Delsarte–Yudin bounds for 5 pure states on ℂP² with the Gaussian core exp(−4r²)

N = 5 pure states of a system with 3 levels act as classical particles. Unit vectors x and y have the distance r = √(1 − |⟨x,y⟩|²). The energy E sums exp(−4r²) over all 10 pairs, and E₀ is its minimum.

Bounds are rounded outwards (lower ones down, upper ones up). Gaps come from the printed bounds.

With t = |⟨x,y⟩|², a pair has f(t) = exp(4t − 4). The zonal polynomials of ℂP² are P₁ = (3t − 1)/2, P₂ = (10t² − 8t + 1)/3, P₃ = (35t³ − 45t² + 15t − 1)/4, P₄ = (126t⁴ − 224t³ + 126t² − 24t + 1)/5, … By the addition theorem, each structure factor S_k = 1 + (2/5) Σ_pairs P_k(t) is a sum of squares. For h = Σ c_k P_k,
E = 12.5 c₀ − 2.5 h(1) + Σ_pairs (f − h) + 2.5 Σ_(k≥1) c_k S_k,
so E₀ ≥ 12.5 c₀ − 2.5 h(1) if h ≤ f and c₁, c₂, … ≥ 0.

Where should h touch f? The uniform moments are ⟨t^j⟩ = 1/3, 1/6, … If S₁ to S_m vanished, a particle's 4 partners would have Σ t^j = 5⟨t^j⟩ − 1 = 2/3, −1/6, … up to j = m. Rule m, the Gauss or Radau quadrature for these sums, puts w partners at each root t of a polynomial. As f's derivatives are nonnegative, its Hermite interpolant there is an h ≤ f. Each has c_k ≥ 0, and proves E₀ ≥ 2.5 Σ w f. The last column is the rule's own 1 + Σ w P_(m+1)(t), which no real configuration can make negative. All entries are calculated from the unrounded t and w.
m | polynomial | t (w) | f(t) | lower bound | S_(m+1)
1 | 6t − 1 | 1/6 (4) | 0.03567 | 0.3567 | 0.93
At m = 2, the rule has a root outside (0, 1). Rule 1 has S₃ = 1.4, S₄ = 0.65, S₅ = 1.1, S₆ = 1.1, S₇ = 0.83, and nothing negative up to k = 12, so by duality those degrees add nothing.

The tangent at t = 0.15 is, to 5 decimals,
h = 0.03337 + 0.13349(t − 0.15)
= 0.01335 + 0.13349t
= 0.05785 + 0.089 P₁.
Here f − h = (t − 0.15)² f⁽²⁾(ξ)/2 ≥ 0, h(1) = 0.147 and E₀ ≥ 0.355.

The best of 1000 numerical descents has, numerically, 2 kinds of site (3 + 2). Its pairs lie at t = 0 (×1), 0.157 (×3), 0.201 (×6), where f = 0.01832, 0.03439, 0.04094 (at the unrounded t). Its verified energy gives 0.3567 ≤ E₀ ≤ 0.3671. Relative to the upper bound, the gap is 2.8% at degree 1.

Of the remaining gap of 0.0104, Σ (f − h) supplies 83.3% (all shares are uncertified, and from unrounded values). Here the trial's pairs are assigned to the relaxed optimum's nearest shell in t:
r | partners, relaxed | partners, trial | share of gap
0.913 | 4.00 | 4 | 83.3%
The S_k supply 16.7%. Forbidding P_k at degree 1 adds the last column to the relative gap. A 0 means zero within the solvers' tolerance.
k | c_k | relaxed S_k | trial S_k | share of gap | loss
1 | 0.0951 | 0 | 0.0073 | 16.7% | 47%

No slack term can exceed the gap, so a ground state has every r ≥ 0.81 (by interval bounds on the last f − h; the trial's least is 0.894) and S₁ ≤ 0.0104/(2.5c₁) ≤ 0.044.